Do the charges −1, −1 and 1.05 bind at masses 1, 1 and ∞?

In the 3D continuum (ħ = 1), three particles with masses 1, 1 and ∞ and charges −1, −1 and 1.05 have
H = p₁²/2 + p₂²/2 + 1/r₁₂ − 1.05/r₁₃ − 1.05/r₂₃.
E is the bottom of the spectrum, with particle 3 fixed, with no exchange symmetry imposed.

Final and intermediate bounds are rounded outwards (lower ones down, upper ones up), with their coefficients rounded in the safe direction and the limit on ε down. Percentages come from the printed numbers.

1. The threshold. The atom 13 has reduced mass 1 and energy −0.55125, so binding means E < −0.55125. Far away, particle 2 feels −1/(20r), which guarantees some binding but not how much.

2. One exponential. Any state's mean energy bounds E from above. Put r₁₂ = x + y, r₁₃ = x + z, r₂₃ = y + z, with volume r₁₂r₁₃r₂₃ dx dy dz. For the weight exp(−αx − βy − γz), let Π = αβγ. In units of 1/Π³, the overlap (the integral of 1) is 2(α + β + γ)(αβ + αγ + βγ) − 4Π, and the integral of 1/r₁₂ is 2α²β² + (α + β + γ)Π. By parts, ψ = e^(−F) has ⟨p²⟩ = ⟨∇²F⟩/2. Between two exponentials with exponents a, b and a′, b′ at a particle, its p² gives (a + b)(a′ + b′) − (ab′ + a′b)(1 − cos θ), with θ the angle there, and the integral of 1 − cos θ₁ is 4α²(β + γ). Take ψ = exp(r₁₂/2 − 2r₁₃ − 2r₂₃).
ψ² has (α, β, γ) = (3, 3, 8), Π = 72 and overlap 2·14·57 − 4·72 = 1308. 1/r₁₂ gives 2·9² + 1008 = 1170, 1/r₁₃ gives 2·24² + 1008 = 2160 and 1/r₂₃ gives 2·24² + 1008 = 2160.
Then p₁² gives −(1/2)·1170 + 2·2160 = 3735 and p₂² gives −(1/2)·1170 + 2·2160 = 3735. The kinetic energy is (1/2)·3735 + (1/2)·3735 = 3735 and the net attraction is −1170 + 1.05·2160 + 1.05·2160 = 3366.
Multiplying the exponents by λ gives ⟨H⟩ ≤ 2.85551λ² − 2.57339λ. At λ ≈ 0.4506, E ≤ −2.57339²/(4·2.85551) ≤ −0.57978. That is 5.2% below −0.55125.

3. Two exponentials. Take ψ = φ + χ, with φ = exp(r₁₂ − 6r₁₃ − 3r₂₃) and χ = exp(r₁₂ − 3r₁₃ − 6r₂₃).
φ² has (α, β, γ) = (10, 4, 18), Π = 720 and overlap 2·32·292 − 4·720 = 15808. 1/r₁₂ gives 2·40² + 23040 = 26240, 1/r₁₃ gives 2·180² + 23040 = 87840 and 1/r₂₃ gives 2·72² + 23040 = 33408.
Then p₁² gives −26240 + 6·87840 = 500800 and p₂² gives −26240 + 3·33408 = 73984. The kinetic energy is (1/2)·500800 + (1/2)·73984 = 287392 and the net attraction is −26240 + 1.05·87840 + 1.05·33408 = 101070.4.
φχ has (α, β, γ) = (7, 7, 18), Π = 882 and overlap 2·32·301 − 4·882 = 15736. 1/r₁₂ gives 2·49² + 28224 = 33026, 1/r₁₃ gives 2·126² + 28224 = 59976 and 1/r₂₃ gives 2·126² + 28224 = 59976. The three 1 − cos θ give 4900, 4900 and 18144.
Then p₁² gives 10·15736 + 9·4900 = 201460 and p₂² gives 10·15736 + 9·4900 = 201460. The kinetic energy is (1/2)·201460 + (1/2)·201460 = 201460 and the net attraction is −33026 + 1.05·59976 + 1.05·59976 = 92923.6.
χ² mirrors φ², so φχ counts with the relative weight (40/49)³ ≈ 0.5439910. The sums are about 24368.24 for the norm, 396984.4 for the kinetic energy and 151620.0 for the attraction.
Multiplying the exponents by λ gives ⟨H⟩ ≤ 16.2911λ² − 6.22203λ. At λ ≈ 0.1910, E ≤ −6.22203²/(4·16.2911) ≤ −0.59409.

4. Bazley's lower bound. Without 1/r₁₂ the ground state is exp(−1.05r₁₃ − 1.05r₂₃), at −0.55125 − 0.55125 = −1.1025, and the next level is 0.4134375 higher. The bare ground state has ⟨r₁₂⟩ = 35/(16·1.05) = 25/12, so by Cauchy–Schwarz 1/r₁₂ is at least 1/(25/12) times its projector. That lifts this one state and leaves the next level where it is.
E ≥ −1.1025 + min(1/(25/12), 0.4134375) = −441/640 ≥ −0.68907.

Result: −0.68907 ≤ E ≤ −0.59409. The system is bound by at least 0.59409 − 0.55125 = 0.04284, or about 7.8% of the atom's binding energy. A large basis gives −0.59870 (uncertified), so the proof finds about 90% of the binding.
Step 3's state has ⟨1/r₁₂⟩ ≤ 0.347, ⟨1/r₁₃⟩ ≈ 0.731 and ⟨1/r₂₃⟩ ≈ 0.731. So it stays below −0.55125 while the coefficient of 1/r₁₂ is under 1 + 0.04284/0.347 ≥ 1.12. Its symmetry also makes ⟨H⟩ the same for the inverse masses 1 ± ε, whose threshold is −0.55125/(1 − ε). Since 1 − 0.55125/0.59409 > 0.072, those bind for all ε ≤ 0.072.

Second case. Three particles with masses 1, 1 and ∞ and charges −1, −0.95 and 1.05 have
H = p₁²/2 + p₂²/2 + 0.95/r₁₂ − 1.05/r₁₃ − 0.9975/r₂₃.

1. The threshold. The atom 13 has reduced mass 1 and energy −0.55125 and the atom 23 has reduced mass 1 and energy −0.497503125, so binding means E < −0.55125. Far away, particle 2 feels −0.0475/r, which guarantees some binding but not how much.

2. One exponential. Take ψ = exp(r₁₂/2 − 5r₁₃/2 − 2r₂₃).
ψ² has (α, β, γ) = (4, 3, 9), Π = 108 and overlap 2·16·75 − 4·108 = 1968. 1/r₁₂ gives 2·12² + 1728 = 2016, 1/r₁₃ gives 2·36² + 1728 = 4320 and 1/r₂₃ gives 2·27² + 1728 = 3186.
Then p₁² gives −(1/2)·2016 + (5/2)·4320 = 9792 and p₂² gives −(1/2)·2016 + 2·3186 = 5364. The kinetic energy is (1/2)·9792 + (1/2)·5364 = 7578 and the net attraction is −0.95·2016 + 1.05·4320 + 0.9975·3186 = 5798.835.
Multiplying the exponents by λ gives ⟨H⟩ ≤ 3.85061λ² − 2.94656λ. At λ ≈ 0.3826, E ≤ −2.94656²/(4·3.85061) ≤ −0.56369. That is 2.3% below −0.55125.

3. Two exponentials. Take ψ = φ + χ/2, with φ = exp(r₁₂ − 3r₁₃ − 4r₂₃) and χ = exp(−4r₁₃ − r₂₃).
φ² has (α, β, γ) = (4, 6, 14), Π = 336 and overlap 2·24·164 − 4·336 = 6528. 1/r₁₂ gives 2·24² + 8064 = 9216, 1/r₁₃ gives 2·56² + 8064 = 14336 and 1/r₂₃ gives 2·84² + 8064 = 22176.
Then p₁² gives −9216 + 3·14336 = 33792 and p₂² gives −9216 + 4·22176 = 79488. The kinetic energy is (1/2)·33792 + (1/2)·79488 = 56640 and the net attraction is −0.95·9216 + 1.05·14336 + 0.9975·22176 = 28418.16.
φχ has (α, β, γ) = (6, 4, 12), Π = 288 and overlap 2·22·144 − 4·288 = 5184. 1/r₁₂ gives 2·24² + 6336 = 7488, 1/r₁₃ gives 2·72² + 6336 = 16704 and 1/r₂₃ gives 2·48² + 6336 = 10944. The three 1 − cos θ give 2304, 1152 and 5760.
Then p₁² gives 8·5184 + 4·2304 = 50688 and p₂² gives 3·5184 + 1152 = 16704. The kinetic energy is (1/2)·50688 + (1/2)·16704 = 33696 and the net attraction is −0.95·7488 + 1.05·16704 + 0.9975·10944 = 21342.24.
χ² has (α, β, γ) = (8, 2, 10), Π = 160 and overlap 2·20·116 − 4·160 = 4000. 1/r₁₂ gives 2·16² + 3200 = 3712, 1/r₁₃ gives 2·80² + 3200 = 16000 and 1/r₂₃ gives 2·20² + 3200 = 4000.
Then p₁² gives 4·16000 = 64000 and p₂² gives 4000. The kinetic energy is (1/2)·64000 + (1/2)·4000 = 34000 and the net attraction is −0.95·3712 + 1.05·16000 + 0.9975·4000 = 17263.6.
Relative to φ², the other two have the weights (7/6)³ = 343/216 and (1/4)·(21/10)³ = 2.31525. The sums are about 24021 for the norm, 188866.5 for the kinetic energy and 102278.4 for the attraction.
Multiplying the exponents by λ gives ⟨H⟩ ≤ 7.86256λ² − 4.25787λ. At λ ≈ 0.2708, E ≤ −4.25787²/(4·7.86256) ≤ −0.57644.

4. Bazley's lower bound. Without 0.95/r₁₂ the ground state is exp(−1.05r₁₃ − 0.9975r₂₃), at −0.55125 − 0.497503125 = −1.048753125, and the next level is 0.37312734375 higher. The bare ground state has ⟨r₁₂⟩ = 3/2.1 + 3/1.995 − (3·1.05² + 7·1.05·0.9975 + 3·0.9975²)/(2·2.0475³) ≤ 2.139, so by Cauchy–Schwarz 0.95/r₁₂ is at least 0.95/2.139 times its projector.
E ≥ −1.048753125 + min(0.95/2.139, 0.37312734375) ≥ −0.67563.

Result: −0.67563 ≤ E ≤ −0.57644. The system is bound by at least 0.57644 − 0.55125 = 0.02519, or about 4.6% of the atom's binding energy. A large basis gives −0.58077 (uncertified), so the proof finds about 85% of the binding.
Step 3's state has ⟨1/r₁₂⟩ ≤ 0.335, ⟨1/r₁₃⟩ ≈ 0.878 and ⟨1/r₂₃⟩ ≈ 0.550. So it stays below −0.55125 while the coefficient of 1/r₁₂ is under 0.95 + 0.02519/0.335 ≥ 1.025.